Temple and Lehmann bounds for the field of an exponential charge in the p wave

In the continuum in three dimensions, H = −½∇² + V(r) in atomic units, with V(r) = −1/r + (1/r + 3)e^(−6r). Bound the lowest level E with ℓ = 1, using N-term polynomials in r times r² e^(−0.5r) or in r² times r² e^(−0.05r²) as reduced radial functions. Errors are relative to the binding energy.

Bounds are rounded outwards (lower ones down, upper ones up), and Temple's parameter ρ is rounded down. Errors and the gap come from the printed numbers.

Temple's bound, E ≥ ⟨H⟩ − σ²/(ρ − ⟨H⟩) with σ² = ⟨H²⟩ − ⟨H⟩², follows from (H − E)(H − ρ) ≥ 0. It needs a ρ above ⟨H⟩ and no higher than the rest of this sector's spectrum. Interval arithmetic shows V ≥ −1/r. That Coulomb potential, a constant plus ½[−b/r] with b = 2, adds ½[−b²/(2n + 4)²] to that constant for n nodes. It therefore has its second level at ½[−(2/6)²] ≈ −0.05556, so take ρ = −0.056. For reference, node counting gives −0.12473008 < E < −0.12473007. The tables give the N-term Ritz upper bound, that state's variance and Temple bound, and Lehmann's lower bound. Brackets give errors from the middle of the node count's interval.

For u = r² e^(−0.5r), Hu/u = −0.125 + e^(−6r)/r + 3e^(−6r). ⟨e^(−6r)/r⟩ = 1/9604 ≈ 0.000104123 and ⟨e^(−6r)⟩ = 1/16807 ≈ 0.0000594990, so ⟨H⟩ ≈ −0.1247174. The square is 0.015625 − 0.25e^(−6r)/r − 0.75e^(−6r) + e^(−12r)/r² + 6e^(−12r)/r + 9e^(−12r), so ⟨H²⟩ ≈ 0.0156250 − 0.0000260 − 0.0000446 + 0.0000379 + 0.0000525 + 0.0000242 ≈ 0.0156690 and σ² ≈ 0.0001146. Temple subtracts 0.0001146/0.06872 ≈ 0.001668.
With u normalized and ru added, the matrices of 1, H and H² are S ≈ [[1, 5], [5, 30]], H ≈ [[−0.124717, −0.624813], [−0.624813, −3.24985]] and G ≈ [[0.015669, 0.0771431], [0.0771431, 0.426115]]. From the unrounded entries, Ritz's equation is λ² + 0.148647915λ + 0.00298425302 ≈ 0. Lehmann's bound, the best Temple bound in the span, is the root below ρ of det(G − ρH − λ(H − ρS)), here λ² − 0.121524265λ − 0.0311476619 ≈ 0.
N | Ritz | its σ² | its Temple bound | Lehmann
1 | −0.124717 (0.010%) | 0.000115 | −0.1264 (1.3%) | −0.1264 (1.3%)
2 | −0.1247203 (0.0078%) | 0.000108 | −0.1263 (1.3%) | −0.1259 (0.94%)
3 | −0.1247218 (0.0066%) | 0.000101 | −0.1262 (1.2%) | −0.1259 (0.94%)
4 | −0.1247232 (0.0055%) | 0.0000924 | −0.1261 (1.1%) | −0.12540 (0.54%)
6 | −0.1247255 (0.0037%) | 0.0000719 | −0.1258 (0.86%) | −0.12517 (0.35%)
8 | −0.1247272 (0.0023%) | 0.0000513 | −0.12548 (0.60%) | −0.12506 (0.26%)
At N = 8 (70 ms), the Ritz state's innermost 1% of probability carries 98% of σ², and its outermost 1% carries under 1%. The node count's ρ = −0.0555 would take Lehmann's bound to −0.124814 (0.067%).

For u = r² e^(−0.05r²), Hu/u = −1/r + 0.25 − 0.005r² + e^(−6r)/r + 3e^(−6r). ⟨1/r⟩ = 2√10/(15√π) ≈ 0.2378832, ⟨r²⟩ = 25, ⟨e^(−6r)/r⟩ ≈ 0.00002086950 and ⟨e^(−6r)⟩ ≈ 0.00001354837, so ⟨H⟩ ≈ −0.112822. The square is 1/r² − 0.5/r + 0.0625 + 0.01r − 0.0025r² + 0.000025r⁴ − 2e^(−6r)/r² − 5.5e^(−6r)/r + 1.5e^(−6r) − 0.01r e^(−6r) − 0.03r²e^(−6r) + e^(−12r)/r² + 6e^(−12r)/r + 9e^(−12r), so ⟨H²⟩ ≈ 0.0666666667 − 0.1189416077 + 0.0625000000 + 0.0475766431 − 0.0625000000 + 0.0218750000 − 0.0000852845 − 0.0001147823 + 0.0000203226 − 0.0000001094 − 0.0000003164 + 0.0000054611 + 0.0000081468 + 0.0000040455 ≈ 0.017014186 and σ² ≈ 0.0042854. Temple subtracts 0.0042854/0.056822 ≈ 0.07542.
Adding r²u gives S ≈ [[1, 25], [25, 875]], H ≈ [[−0.112822, −2.88262], [−2.88262, −70.8549]] and G ≈ [[0.0170142, 0.395357], [0.395357, 11.6018]]. From the unrounded entries, Ritz's equation is λ² + 0.101771λ − 0.00126216 ≈ 0. Lehmann's is λ² + 0.0273134λ − 0.0281606 ≈ 0.
N | Ritz | its σ² | its Temple bound | Lehmann
1 | −0.112 (10%) | 0.00429 | −0.189 (52%) | −0.189 (52%)
2 | −0.112 (10%) | 0.00413 | −0.186 (49%) | −0.183 (47%)
3 | −0.1212 (2.8%) | 0.00267 | −0.163 (31%) | −0.151 (21%)
4 | −0.1213 (2.7%) | 0.00267 | −0.163 (31%) | −0.150 (20%)
6 | −0.1232 (1.2%) | 0.00199 | −0.153 (23%) | −0.140 (12%)
8 | −0.12390 (0.67%) | 0.00155 | −0.147 (18%) | −0.136 (9.0%)
At N = 8 (2.2 s), the Ritz state's innermost 1% of probability carries 69% of σ², and its outermost 1% carries 2%.

With ρ = −0.056, the tables give at best −0.12506 ≤ E ≤ −0.1247272, a gap of 0.27%.